Ising model on the sodalite net: how to share the energy among clusters

The infinite sodalite net has sites (2,1,0), (1,2,0), (2,0,1), (0,2,1), (1,0,2), (0,1,2), repeated with periods (2,2,2), (2,−2,2) and (−2,2,2), with metric R² = x² + y² + z². Each site has a spin σ = ±1, and H = Σ J σᵢσⱼ, counting each pair once, with couplings labelled by symmetry class.

class | R² | example | pairs per site
1 | 2 | (2,1,0) to (1,2,0) | 2
2 | 4 | (2,−1,0) to (2,1,0) | 1
3 | 6 | (1,2,0) to (2,0,1) | 4
4 | 8 | (2,1,0) to (0,1,2) | 2

Bound the ground-state energy per site, E₀, for (J₁, J₂, J₃, J₄) = (−12, 4, 3, 7), (−8, 9, 1, 5) and (−4, 3, 1, −1).

With spatial averages C = ⟨σᵢσⱼ⟩, the energy per site is E = 2J₁C₁ + J₂C₂ + 4J₃C₃ + 2J₄C₄. If a cluster's energy ε averages to E over its symmetry images, then E₀ ≥ min ε. Equal shares divide each coefficient by the number of such terms in the cluster. Optimized shares, from a linear program, move weight between terms that are congruent under the lattice's symmetries. Consistent marginals also allow differences of congruent products that are not in H, which average to zero too. Every bound is checked exactly on all states. The clusters need not be nested, and a site's letter also stands for its value.

sites | cluster | terms in C₁, C₂, C₃, C₄ | states up to symmetry
6 | a (2,0,−1), b (0,2,−1), c (2,1,0), d (1,2,0), e (2,0,1), f (0,2,1) | 5, 2, 4, 2 | 24
8 | a (1,0,−2), b (2,0,−1), c (1,−2,0), d (2,−1,0), e (2,1,0), f (1,2,0), g (2,0,1), k (1,0,2) | 8, 2, 8, 4 | 55
12 | a (1,0,−2), b (3,0,−2), c (2,0,−1), d (1,−2,0), e (3,−2,0), f (2,−1,0), g (2,1,0), k (1,2,0), l (3,2,0), m (2,0,1), o (1,0,2), p (3,0,2) | 12, 6, 16, 8 | 378
13 | a (1,−2,0), b (3,−2,0), c (2,−1,0), d (2,1,0), e (1,2,0), f (3,2,0), g (2,0,1), k (0,−1,2), l (4,−1,2), m (1,0,2), o (3,0,2), p (0,1,2), r (4,1,2) | 12, 6, 16, 8 | 1140

The 6-site cluster can be checked by hand. The table below lists its states up to symmetry and a flip of all spins, with their sums of the terms in C₁, C₂, C₃, C₄, and their energies.
For (−12, 4, 3, 7), equal shares for (C₁, C₂, C₃, C₄) are (−24/5, 2, 3, 7), which gives ε₁ ≥ −182/5. Adding (17/15)(ac + bd + ce + df) − (68/15)cd, which averages to 0, gives ε₁′ ≥ −82/3.
For (−8, 9, 1, 5), equal shares are (−16/5, 9/2, 1, 5), which gives ε₂ ≥ −111/5. Adding −(19/30)(ac + bd + ce + df) + (38/15)cd, which averages to 0, gives ε₂′ ≥ −59/3.
For (−4, 3, 1, −1), equal shares are (−8/5, 3/2, 1, −1), which gives ε₃ ≥ −33/5. Adding −(7/30)(ac + bd + ce + df) + (14/15)cd, which averages to 0, gives ε₃′ ≥ −17/3.

abcdef | sums of its terms | 5ε₁ | 3ε₁′ | 10ε₂ | 3ε₂′ | 10ε₃ | 3ε₃′
++++++ | 5, 2, 4, 2 | 30 | 18 | 70 | 21 | −30 | −9
+++++− | 3, 0, 2, 0 | −42 | −32 | −76 | −19 | −28 | −7
++++−− | 1, −2, 0, 2 | 26 | 2 | −22 | 1 | −66 | −17
+++−++ | −1, 2, 0, 2 | 114 | 82 | 222 | 59 | 26 | 5
+++−+− | 1, 0, −2, 0 | −54 | −12 | −52 | −27 | −36 | −15
+++−−+ | −3, 0, 2, 0 | 102 | 68 | 116 | 31 | 68 | 19
+++−−− | −1, −2, 0, 2 | 74 | 58 | 42 | 5 | −34 | −13
++−−++ | −3, 2, −4, 2 | 102 | 34 | 246 | 89 | 18 | 11
++−−+− | −1, 0, −2, 0 | −6 | −24 | 12 | 15 | −4 | 3
+−+++− | 1, 2, 0, −2 | −74 | −58 | −42 | −5 | 34 | 13
+−++−+ | 1, −2, 0, −2 | −114 | −82 | −222 | −59 | −26 | −5
+−+−+− | 3, 2, −4, −2 | −182 | −82 | −146 | −59 | −38 | −17
+−+−−+ | −1, −2, 0, −2 | −66 | −26 | −158 | −55 | 6 | −1
+−−++− | −5, 2, 4, −2 | 130 | 78 | 190 | 57 | 170 | 51

For (−12, 4, 3, 7), take σ = −1 only at (0,2,1), (1,0,2), (3,0,2), (0,1,2), (0,3,2), (2,0,3), with periods (4,0,0), (0,4,0), (0,0,4) (12-site cell). Its moments (C₁, C₂, C₃, C₄) are (1/3, 1/3, −1/3, −1), so E₀ ≤ −74/3. The table gives a lowest state of each cluster under equal shares, and its lower bounds. Gaps, in brackets, are relative to the ordering energy (a uniformly random configuration’s energy minus this one’s), 74/3. Consistent marginals gain nothing over optimized shares on these clusters.

sites | lowest state | equal | optimized
6 | +−+−+− | −182/5 (48%) | −82/3 (11%)
8 | ++−+−−++ | −26 (5.4%) | −74/3
12 | +++−−−−−−+++ | −30 (22%) | −74/3
13 | +++++++−−−−−− | −32 (30%) | −74/3

So E₀ = −74/3. On 6 sites equal shares pick +−+−+−, which, averaged over the cluster's symmetries, gives ⟨cd⟩ = −1 but ⟨ac⟩ = 1, although these are congruent.

For (−8, 9, 1, 5), take σ = −1 only at (2,1,0), (0,2,1), (1,0,2), with periods (2,2,2), (2,−2,2), (−2,2,2) (6-site cell). Its moments are (0, −1, 0, −1), so E₀ ≤ −19. Gaps, in brackets, are relative to the ordering energy, 19. Consistent marginals gain nothing over optimized shares on these clusters. An entry “same” repeats the bound to its left.

sites | lowest state | equal | optimized
6 | +−++−+ | −111/5 (17%) | −59/3 (3.5%)
8 | ++−+−−−+ | −19 | same
12 | +−+−++−−+−+− | −19 | same
13 | +−+−+−+−−−+++ | −19 | same

So E₀ = −19.

For (−4, 3, 1, −1), take σ = −1 only where x + y − z ≡ 1 mod 4 (12-site cell). Its moments are (0, −1, 0, 1), so E₀ ≤ −5. Gaps, in brackets, are relative to the ordering energy, 5. Consistent marginals gain nothing over optimized shares on these clusters.

sites | lowest state | equal | optimized
6 | ++++−− | −33/5 (32%) | −17/3 (13%)
8 | ++++−−−− | −7 (40%) | −17/3 (13%)
12 | +−++−+++−++− | −17/3 (13%) | −5
13 | +−+−+−++++−−− | −5 | same

So E₀ = −5.

The linear programs for the two largest clusters took 0.1 s on 12 sites and 0.4 s on 13 sites.